Order of two Bloch levels at A in a hexagonal lattice with space group P6̄

A particle in the infinite continuum has H = −∇² + V, with

V = 0.3 C₁ + 0.1 C₂ − 0.1 C₃ + 0.05 C₄
C₁ = cos z
C₂ = sin x − sin y − sin(x − y)
C₃ = [cos x + cos y + cos(x − y)] cos z
C₄ = sin(2x − y) − sin(x − 2y) − sin(x + y)

The coordinates are the phases bᵢ·r of the cell's reciprocal basis, so ∇² = ∂x² + ∂x∂y + ∂y² + 0.25∂z², with energies in units of ħ²b₁²/2m. Reciprocal vectors G = (h, j, l) have integer entries, and |G|² = h² + hj + j² + 0.25l².

At Bloch vector k = (0, 0, 1/2), sector A is odd under (x, y, z) → (−x + y, −x, −z). Sector B is even under (−x + y, −x, −z). Bound their lowest levels, E_A and E_B, and Δ = E_B − E_A.

Bounds are rounded outwards (lower ones down, upper ones up), and each term in a sum's upper bound is rounded up. Percentages and bounds on Δ come from the printed numbers.

Term by term V ≥ −(0.3×1 + 0.1×3 + 0.1×3 + 0.05×3) = −1.05, and subdividing the cell proves V ≥ v = −0.71.

Sector A has symmetrized waves of kinetic energy 0.0625, 0.5625, 1.0625, …, of which six are needed.

function | kinetic energy t | mean square
f₁ = sin(z/2) | 0.0625 | 1/2
f₂ = sin(3z/2) | 0.5625 | 1/2
f₃ = [sin x − sin y − sin(x − y)] sin(z/2) | 1.0625 | 3/4
f₄ = [cos x + cos y + cos(x − y)] sin(z/2) | 1.0625 | 3/4
f₅ = [cos x + cos y + cos(x − y)] sin(3z/2) | 1.5625 | 3/4
f₆ = [sin(2x − y) − sin(x − 2y) − sin(x + y)] sin(z/2) | 3.0625 | 3/4

C₁f₁ = −(1/2) f₁ + (1/2) f₂
C₂f₁ = f₃
C₃f₁ = −(1/2) f₄ + (1/2) f₅
C₄f₁ = f₆
Vf₁ = −0.15 f₁ + 0.15 f₂ + 0.1 f₃ + 0.05 f₄ − 0.05 f₅ + 0.05 f₆

So f₁ has energy θ = 0.0625 − 0.15 = −0.0875, and squared couplings (after normalization) w₂ = 0.15² = 0.0225, w₃ = 0.1²×(3/2) = 0.015, w₄ = 0.05²×(3/2) = 0.00375, w₅ = 0.05²×(3/2) = 0.00375 and w₆ = 0.05²×(3/2) = 0.00375. W = V − v is nonnegative with mean 0.56 in f₁, so Cauchy–Schwarz gives W ≥ |Wf₁⟩⟨Wf₁|/⟨f₁, Wf₁⟩ (Aronszajn). This rank-one term lifts the lowest level of −∇² + v from −0.6475 to at least E, for any E between that and the next level, −0.1475, at which Σ w/(t + v − E) ≤ 0.56²/(E + 0.6475) − 0.56. At E = −0.26 the left side is 0.0225/0.1125 + 0.01875/0.6125 + 0.00375/1.1125 + 0.00375/2.6125 ≤ 0.200 + 0.031 + 0.004 + 0.002 = 0.237 and the right is at least 0.249, so E_A ≥ −0.26. V averages 0 in f₂, so f₁ + u f₂ has energy (−0.0875 + 0.3 u + 0.5625 u²)/(1 + u²), and u = −0.22 gives E_A ≤ −0.12.

Sector B starts at t = 0.0625, 0.5625, 1.0625, …, of which six are needed.

function | t | mean square
g₁ = cos(z/2) | 0.0625 | 1/2
g₂ = cos(3z/2) | 0.5625 | 1/2
g₃ = [cos x + cos y + cos(x − y)] cos(z/2) | 1.0625 | 3/4
g₄ = [sin x − sin y − sin(x − y)] cos(z/2) | 1.0625 | 3/4
g₅ = [cos x + cos y + cos(x − y)] cos(3z/2) | 1.5625 | 3/4
g₆ = [sin(2x − y) − sin(x − 2y) − sin(x + y)] cos(z/2) | 3.0625 | 3/4

C₁g₁ = (1/2) g₁ + (1/2) g₂
C₂g₁ = g₄
C₃g₁ = (1/2) g₃ + (1/2) g₅
C₄g₁ = g₆
Vg₁ = 0.15 g₁ + 0.15 g₂ − 0.05 g₃ + 0.1 g₄ − 0.05 g₅ + 0.05 g₆

Here θ = 0.0625 + 0.15 = 0.2125, and w₂ = 0.15² = 0.0225, w₃ = 0.05²×(3/2) = 0.00375, w₄ = 0.1²×(3/2) = 0.015, w₅ = 0.05²×(3/2) = 0.00375 and w₆ = 0.05²×(3/2) = 0.00375. Now W has mean 0.86, and E = −0.19 lies between −0.6475 and −0.1475. The sum is 0.0225/0.0425 + 0.01875/0.5425 + 0.00375/1.0425 + 0.00375/2.5425 ≤ 0.530 + 0.035 + 0.004 + 0.002 = 0.571, against 0.86²/0.4575 − 0.86 ≥ 0.756, so E_B ≥ −0.19. V averages 0 in g₂, so g₁ + u g₂ has energy (0.2125 + 0.3 u + 0.5625 u²)/(1 + u²), and u = −0.37 gives E_B ≤ 0.16.

So far −0.07 ≤ Δ ≤ 0.42, which leaves the order open. Now let P project on a sector's n functions of least kinetic energy, listed above or not. Ritz's upper bound ignores the rest. Schur's lower bound keeps the couplings to them, but lowers V to −0.71 among them. Aronszajn's lowers W = V + 0.71 ≥ 0 to WP(PWP)⁻¹PW, and also bounds the second level, which Temple's inequality needs.

sector | n | Ritz (upper) | Schur | Aronszajn | Temple | (upper − best lower)/splitting | time
A | 1 | −0.08 | −0.29 | −0.26 | −0.60 | 63% | 4 ms
A | 4 | −0.1412 | −0.1514 | −0.1505 | −0.1604 | 3.3% | 4 ms
A | 9 | −0.1466 | −0.1483 | −0.1483 | −0.1528 | 0.60% | 5 ms
A | 22 | −0.1480064 | −0.1480160 | −0.1480159 | −0.1480948 | 0.0034% | 6 ms
A | 52 | −0.14801525 | −0.14801530 | −0.14801530 | −0.14801591 | 1.8×10⁻⁵% | 10 ms
B | 1 | 0.22 | −0.21 | −0.19 | no bound | 145% | 4 ms
B | 4 | 0.145 | 0.128 | 0.130 | 0.108 | 5.3% | 4 ms
B | 9 | 0.1368 | 0.1350 | 0.1350 | 0.1274 | 0.63% | 5 ms
B | 22 | 0.1354795 | 0.1354721 | 0.1354721 | 0.1353749 | 0.0026% | 6 ms
B | 52 | 0.13547295 | 0.13547289 | 0.13547289 | 0.13547175 | 2.1×10⁻⁵% | 10 ms

Hence 0.28348814 ≤ Δ ≤ 0.28348825, and A is lower. Among all the levels at this k (uncertified), E_A is band 1 and E_B is band 2.

First-order perturbation theory gives Δ = 0.3. Second order gives −0.0875 − 0.0225/0.5 − 0.01875/1 − 0.00375/1.5 − 0.00375/3 ≈ −0.1550 for A, which is provably too low, by about 2.5% of |Δ|. For B it gives 0.2125 − 0.0225/0.5 − 0.01875/1 − 0.00375/1.5 − 0.00375/3 ≈ 0.1450, which is provably too high, by about 3.4% of |Δ|.

Against E_B ≈ 0.135473, at n = 9 the Ritz value, 0.136797, is 0.001324 too high and the Schur bound, 0.135031, is 0.000442 too low. The omitted part of the state has mean kinetic energy 3.1 and mean potential 0.04 (uncertified), where the bound assumes −0.71. Giving every omitted function the least of their kinetic energies, 3.0625, makes the Schur bound 0.134970, which multiplies its error by 1.1. Using the floor −1.05 instead makes the Schur bound 0.134720, which multiplies its error by 1.7.